Choosing moments to bound the energy of a C₈H₆ hydrocarbon with one triangle and one pentagon in the Pariser–Parr–Pople model

The molecule is C₈H₆, with the SMILES C=CC1=C2C=CC=C21. Its eight carbons, numbered in that order, have one π orbital each, and the nine bonds are 1–2–…–8, 3–8 and 4–8. The Hamiltonian is H = −Σ tᵢⱼhᵢⱼ + U Σ nᵢ↑nᵢ↓ + Σ Vᵢⱼ(nᵢ − 1)(nⱼ − 1), where hᵢⱼ = Σσ (c†ᵢσ cⱼσ + h.c.) hops along a bond. The hopping tᵢⱼ is 2.6 eV on 1–2, 2.2 eV on 2–3 and 4–8, and 2.4 eV on the other bonds, with U = 11.26 eV. The geometry is idealized as flat, with bonds of 1.4 Å, regular rings, radial bonds from the rings and 120° angles in the chains; 1–2–3–8 is trans. The last sum has each pair of atoms once. At r Å apart, Vᵢⱼ is Ohno's form U/√(1 + (Ur/14.4)²) rounded to 0.01 eV, which at the shortest distances gives 7.59 eV at 1.40 Å, 5.54 eV at 2.265 Å and 5.25 eV at 2.425 Å.

E₀ is the lowest energy of this finite lattice model with eight π electrons. Which of 10 families of constraints raise a lower bound on it most?

Bounds are rounded outwards (lower ones down, upper ones up), and in the table of candidates, shares between 1.5% and 2% are rounded down. Unless stated otherwise, gaps and percentages come from the printed numbers.

The Hückel levels are −5.957, −3.401, −2.133, −1.540, 1.343, 3.401, 3.740 and 4.547 eV, so eight free electrons close a shell below a gap of 2.883 eV, at a total of −26.06 eV. With the interaction, the best determinant found gives E₀ ≤ −17.837 eV, and a Lanczos vector of spin 0 over 4900 determinants gives E₀ ≤ −18.858 eV. Their difference, 1.021 eV, serves as the correlation energy.

A ground state makes the matrix ⟨A†B⟩ positive semidefinite for A, B in any list of operators, and has ⟨A†(Σnᵢ − 8)⟩ = 0, so the least ⟨H⟩ under these conditions is a lower bound. The first list has 1, cᵢσ, nᵢ, nᵢ↑nᵢ↓, cᵢ↑cᵢ↓, the spins Sᵢ and their adjoints. Averaging over spin rotations leaves 212 unknown moments, and the bound is −25.498 eV. No state has the optimal moments found. They make atom 1 empty, single and double with probabilities p₀ = 0.0003, p₁ = 0.9997 and p₂ = 0.0000, for which Cauchy–Schwarz limits |⟨h₁₂⟩| to √(8p₁)(√p₀ + √p₂) = 0.05, yet they have 1.84.

At atom 3 the equations of motion are
  [c₃↑, H] = −2.2c₂↑ − 2.4c₄↑ − 2.4c₈↑ + 11.26n₃↓c₃↑ + φc₃↑,
  [n₃↓c₃↑, H] = 11.26n₃↓c₃↑ + φn₃↓c₃↑ − 2.2(n₃↓c₂↑ − S⁻₃c₂↓ + c†₂↓c₃↑c₃↓) − 2.4(n₃↓c₄↑ − S⁻₃c₄↓ + c†₄↓c₃↑c₃↓) − 2.4(n₃↓c₈↑ − S⁻₃c₈↓ + c†₈↓c₃↑c₃↓),
where φ = 7.59(n₂ − 1) + 7.59(n₄ − 1) + 7.59(n₈ − 1) + 5.25(n₁ − 1) + … is the potential of the other atoms.
They suggest some of these 10 candidates, each taken together with adjoints, spin-rotated images and i ↔ j:
- Hubbard operators: nᵢ↓cᵢ↑ on the 8 atoms
- bond hops: c†ᵢσ cⱼσ′ on the 9 bonds
- bond pairs: cᵢσ cⱼσ′ on the 9 bonds
- spin-dressed electrons: Sᶻᵢcⱼ↑ + S⁻ᵢcⱼ↓ on the 9 bonds
- pair-dressed holes: c†ⱼ↓cᵢ↑cᵢ↓ on the 9 bonds
- spin twists: Sᵢ×Sⱼ on the 9 bonds
- spin-dressed Hubbard operators: Sᶻᵢ(nⱼ↓ − ½)cⱼ↑ + S⁻ᵢ(nⱼ↑ − ½)cⱼ↓ on the 9 bonds
- distant spin dressings: Sᶻᵢcₖ↑ + S⁻ᵢcₖ↓ on the 10 pairs i, k two bonds apart
- two-site density matrices: ρ ⪰ 0 on the 9 bonds
- three-site density matrices: ρ ⪰ 0 on the 11 connected triples

Each round tries every candidate left. The table gives the share of the remaining gap that it closes, and the best is kept. A row ends when its family is kept. We stop after six rounds. Figures for sets whose bounds aren't printed use unrounded values.

candidate | round 1 | round 2 | round 3 | round 4 | round 5 | round 6
Hubbard operators | 56% | 10% | 16% | 7% | 11% | 15%
bond hops | 86%
bond pairs | 36% | 6% | 4% | 1% | 2% | 3%
spin-dressed electrons | 0% | 18% | 36%
pair-dressed holes | 34% | 12% | 7% | 9%
spin twists | 0% | 0.2% | 16% | 6% | 4% | 2%
spin-dressed Hubbard operators | 0% | 0% | 3% | 3% | 6% | 9%
distant spin dressings | 0% | 1.7% | 6% | 8% | 15%
two-site density matrices | 26% | 3% | 0% | 0% | 0% | 0%
three-site density matrices | 67% | 26%

round | added | moments | largest block | seconds for the kept set | E₀ ≥ | gap/correlation energy
1 | bond hops | 517 | 34 | 0.4 | −19.793 | 92%
2 | three-site density matrices | 1202 | 34 | 1.9 | −19.554 | 68%
3 | spin-dressed electrons | 1356 | 34 | 2.4 | −19.306 | 44%
4 | pair-dressed holes | 1694 | 44 | 3.7 | −19.267 | 40%
5 | distant spin dressings | 2348 | 64 | 7.9 | −19.204 | 34%
6 | Hubbard operators | 2545 | 72 | 9.4 | −19.153 | 29%

The spin-dressed electrons work together with the bond hops: they raise the bound by under 0.001 eV in round 1, but by 0.172 eV in round 2. Once the bond hops are in, the gain from three-site density matrices falls from 4.468 eV to 0.239 eV. Leaving one family out of the final set multiplies its gap by 3.0 (bond hops), 1.40 (three-site density matrices), 1.52 (spin-dressed electrons), 1.25 (pair-dressed holes), 1.24 (distant spin dressings) and 1.17 (Hubbard operators).

Here are some uncertified moments of the optima found, beside the trial state's. Some spin correlations are left out.

moment | round 1 | round 2 | round 6 | trial state
⟨n₁⟩ | 0.984 | 0.986 | 0.960 | 0.952
⟨n₂⟩ | 1.049 | 1.036 | 1.023 | 1.022
⟨n₃⟩ | 0.875 | 0.898 | 0.883 | 0.870
⟨n₄⟩ | 0.965 | 0.963 | 0.967 | 0.969
⟨n₅⟩ | 1.096 | 1.094 | 1.122 | 1.132
⟨n₁↑n₁↓⟩ | 0.142 | 0.153 | 0.145 | 0.145
⟨n₂↑n₂↓⟩ | 0.204 | 0.204 | 0.194 | 0.193
⟨n₃↑n₃↓⟩ | 0.125 | 0.139 | 0.145 | 0.145
⟨n₄↑n₄↓⟩ | 0.163 | 0.167 | 0.186 | 0.194
⟨n₅↑n₅↓⟩ | 0.224 | 0.222 | 0.261 | 0.274
⟨h₁₂⟩ | 1.668 | 1.688 | 1.754 | 1.795
⟨h₂₃⟩ | 0.850 | 0.815 | 0.674 | 0.600
⟨h₃₄⟩ | 1.091 | 1.103 | 1.170 | 1.207
⟨h₃₈⟩ | 1.087 | 1.102 | 1.168 | 1.204
⟨h₄₅⟩ | 1.247 | 1.254 | 1.259 | 1.258
⟨S₁·S₂⟩ | – | −0.412 | −0.437 | −0.451
⟨S₂·S₃⟩ | – | −0.118 | −0.074 | −0.053
⟨S₃·S₄⟩ | – | −0.186 | −0.191 | −0.191
⟨S₃·S₈⟩ | – | −0.186 | −0.191 | −0.190

The mean occupations per one-electron orbital, each rounded on its own, are:

level | round 1 | round 2 | round 6 | trial state
−5.957 | 1.977 | 1.985 | 1.982 | 1.983
−3.401 | 1.945 | 1.946 | 1.961 | 1.957
−2.133 | 1.977 | 1.958 | 1.887 | 1.908
−1.540 | 1.823 | 1.832 | 1.922 | 1.942
1.343 | 0.252 | 0.228 | 0.122 | 0.084
3.401 | 0.011 | 0.023 | 0.047 | 0.048
3.740 | 0.006 | 0.006 | 0.055 | 0.056
4.547 | 0.010 | 0.022 | 0.023 | 0.022

With the multipliers checked in interval arithmetic, the families kept give −19.153 ≤ E₀ ≤ −18.858 eV.